A massless particle in a sum of two powers: local-energy bounds for a nonlocal operator

In the continuum in three dimensions (ħ = c = 1), H = |p| + V(r), where |p| = √(−∇²) and V = r + 0.2√r. Bound the lowest level E for ℓ = 0, ℓ = 1 and ℓ = 3. Gaps are relative to the kinetic energy.

Bounds are rounded outwards (lower ones down, upper ones up). Gaps come from the printed numbers.

Dividing out r^ℓ turns each sector into the radial problem in D = 3 + 2ℓ dimensions. The kernel of |p| is negative off the diagonal, so Barta's inequality survives: E ≥ inf L, with L = V + (|p|ψ)/ψ, for any positive ψ. Take ψ = z^h Q(z), with z = a²/(a² + r²), h = (D + 1)/2 and a polynomial Q. Since z^h is the Poisson kernel, |p| acts on it by a derivative in a, and further derivatives give |p|z^(h+j) = z^h Tⱼ(z)/a, with T₀ = 2hz − 1 and Tⱼ₊₁ = Tⱼ + [Tⱼ/2 − (1 − z)(hTⱼ + zTⱼ′)]/(h + j). For each number of terms, a is chosen anew and linear programs choose Q, which is rounded to integers, and interval arithmetic proves each infimum. The tables show L at a few radii, the Ritz upper bound from the same functions, and the gap between the two bounds.

For ℓ = 0, D = 3, and the recursion starts with T₀ = −1 + 4z, T₁ = −1/4 − 2z + 6z², T₂ = −1/8 − z/2 − 3z² + 8z³ and T₃ = −5/64 − z/4 − 3z²/4 − 4z³ + 10z⁴.
- a = 1.2 and Q = 1 give L = V + (−5 + 20z)/6 ≥ 2.21, tightest at r ≈ 1.5. This ψ has ⟨|p|⟩ = 5/4 and ⟨V⟩ ≈ 1.2122.
- a = 1.2 and Q = 4 − z give L = V + (−25 + 120z − 40z²)/(8Q) ≥ 2.28, tightest at r ≈ 0 and 1.4.
- a = 1 and Q = 17 − 22z + 10z² give L = V + (−51 + 428z − 648z² + 320z³)/(4Q) ≥ 2.382, tightest at r ≈ 0.57 and 1.4.
- a = 1.2 and Q = 9 + 9z − 25z² + 14z³ give L = V + (−1475 + 4320z + 18960z² − 40960z³ + 22400z⁴)/(192Q) ≥ 2.391, tightest at r ≈ 0.64 and 1.5.
- a = 1.2 and Q = 1 + 801z − 2421z² + 3416z³ − 2430z⁴ + 706z⁵ give L ≥ 2.423, tightest at r ≈ 0.57, 1.0 and 1.7.
terms | L(0.2) | L(0.6) | L(1.2) | L(2.5) | L(6) | lower | upper | gap | lower bound's time
1 | 2.70 | 2.59 | 2.25 | 2.61 | 5.78 | 2.21 | 2.463 | 22% | 5 ms
2 | 2.51 | 2.53 | 2.31 | 2.69 | 5.84 | 2.28 | 2.458 | 15% | 0.1 s
3 | 2.543 | 2.383 | 2.392 | 2.755 | 5.882 | 2.382 | 2.4522 | 6.0% | 0.2 s
4 | 2.544 | 2.394 | 2.406 | 2.689 | 5.772 | 2.391 | 2.4369 | 3.9% | 0.2 s
6 | 2.530 | 2.424 | 2.425 | 2.500 | 4.021 | 2.423 | 2.4348 | 1.0% | 0.4 s
With up to eight terms Ritz reaches 2.4348, which leaves a gap of 1.0% of the kinetic energy, itself about 1.17.

For ℓ = 1, D = 5, and the recursion starts with T₀ = −1 + 6z, T₁ = −1/6 − 2z + 8z², T₂ = −1/16 − 3z/8 − 3z² + 10z³ and T₃ = −1/32 − 3z/20 − 3z²/5 − 4z³ + 12z⁴.
- a = 1.5 and Q = 1 give L = V + (−2 + 12z)/3 ≥ 3.04, tightest at r ≈ 1.8. This ψ has ⟨|p|⟩ = 5/3 and ⟨V⟩ ≈ 1.5855.
- a = 1.5 and Q = 7 − 2z give L = V + (−40 + 276z − 96z²)/(9Q) ≥ 3.09, tightest at r ≈ 1.8.
- a = 1.2 and Q = 9 − 16z + 9z² give L = V + (−1655 + 19830z − 37200z² + 21600z³)/(288Q) ≥ 3.162, tightest at r ≈ 0.87 and 1.8.
- a = 1.5 and Q = 4 + 7z − 18z² + 10z³ give L = V + (−209 + 732z + 4992z² − 10560z³ + 5760z⁴)/(72Q) ≥ 3.186, tightest at r ≈ 1.8.
- a = 1.5 and Q = 1 + 2224z − 6475z² + 8504z³ − 5635z⁴ + 1556z⁵ give L ≥ 3.208, tightest at r ≈ 0.92 and 1.8.
terms | L(0.3) | L(0.8) | L(1.5) | L(3) | L(8) | lower | upper | gap | lower bound's time
1 | 3.59 | 3.43 | 3.08 | 3.48 | 8.03 | 3.04 | 3.253 | 14% | 5 ms
2 | 3.40 | 3.36 | 3.12 | 3.54 | 8.07 | 3.09 | 3.245 | 10% | 0.1 s
3 | 4.155 | 3.169 | 3.177 | 3.560 | 8.069 | 3.162 | 3.2379 | 4.9% | 0.2 s
4 | 3.422 | 3.194 | 3.199 | 3.527 | 7.977 | 3.186 | 3.2262 | 2.6% | 0.2 s
6 | 3.349 | 3.212 | 3.211 | 3.406 | 6.523 | 3.208 | 3.2251 | 1.1% | 0.4 s
With up to eight terms Ritz reaches 3.2249, which leaves a gap of 1.1% of the kinetic energy, itself about 1.55.

For ℓ = 3, D = 9, and the recursion starts with T₀ = −1 + 10z, T₁ = −1/10 − 2z + 12z², T₂ = −1/40 − z/4 − 3z² + 14z³ and T₃ = −1/112 − z/14 − 3z²/7 − 4z³ + 16z⁴.
- a = 2 and Q = 1 give L = V + (−1 + 10z)/2 ≥ 4.25, tightest at r ≈ 2.3. This ψ has ⟨|p|⟩ = 9/4 and ⟨V⟩ ≈ 2.1634.
- a = 2 and Q = 4 − z give L = V + (−39 + 420z − 120z²)/(20Q) ≥ 4.27, tightest at r ≈ 2.3.
- a = 2 and Q = 7 − 10z + 5z² give L = V + (−49 + 710z − 1080z² + 560z³)/(16Q) ≥ 4.317, tightest at r ≈ 1.8.
- a = 2 and Q = 1 + 28z − 56z² + 31z³ give L = V + (−1499 − 19160z + 274800z² − 508480z³ + 277760z⁴)/(1120Q) ≥ 4.363, tightest at r ≈ 2.4.
- a = 2.5 and Q = 1 − 23z + 206z² − 262z³ + 58z⁴ + 48z⁵ give L ≥ 4.3804, tightest at r ≈ 1.6 and 2.6.
terms | L(0.4) | L(1.2) | L(2.5) | L(5) | L(12) | lower | upper | gap | lower bound's time
1 | 4.83 | 4.60 | 4.27 | 5.64 | 12.33 | 4.25 | 4.414 | 7.7% | 5 ms
2 | 4.70 | 4.56 | 4.29 | 5.66 | 12.34 | 4.27 | 4.407 | 6.5% | 0.1 s
3 | 4.668 | 4.391 | 4.385 | 5.774 | 12.409 | 4.317 | 4.3967 | 3.8% | 0.2 s
4 | 5.233 | 4.375 | 4.366 | 5.413 | 11.743 | 4.363 | 4.3908 | 1.3% | 0.3 s
6 | 4.660 | 4.4064 | 4.3813 | 4.668 | 10.527 | 4.3804 | 4.39021 | 0.46% | 0.4 s
With up to eight terms Ritz reaches 4.39021, which leaves a gap of 0.46% of the kinetic energy, itself about 2.12.

The step from ℓ = 0 to ℓ = 1 is between 0.773 and 0.802.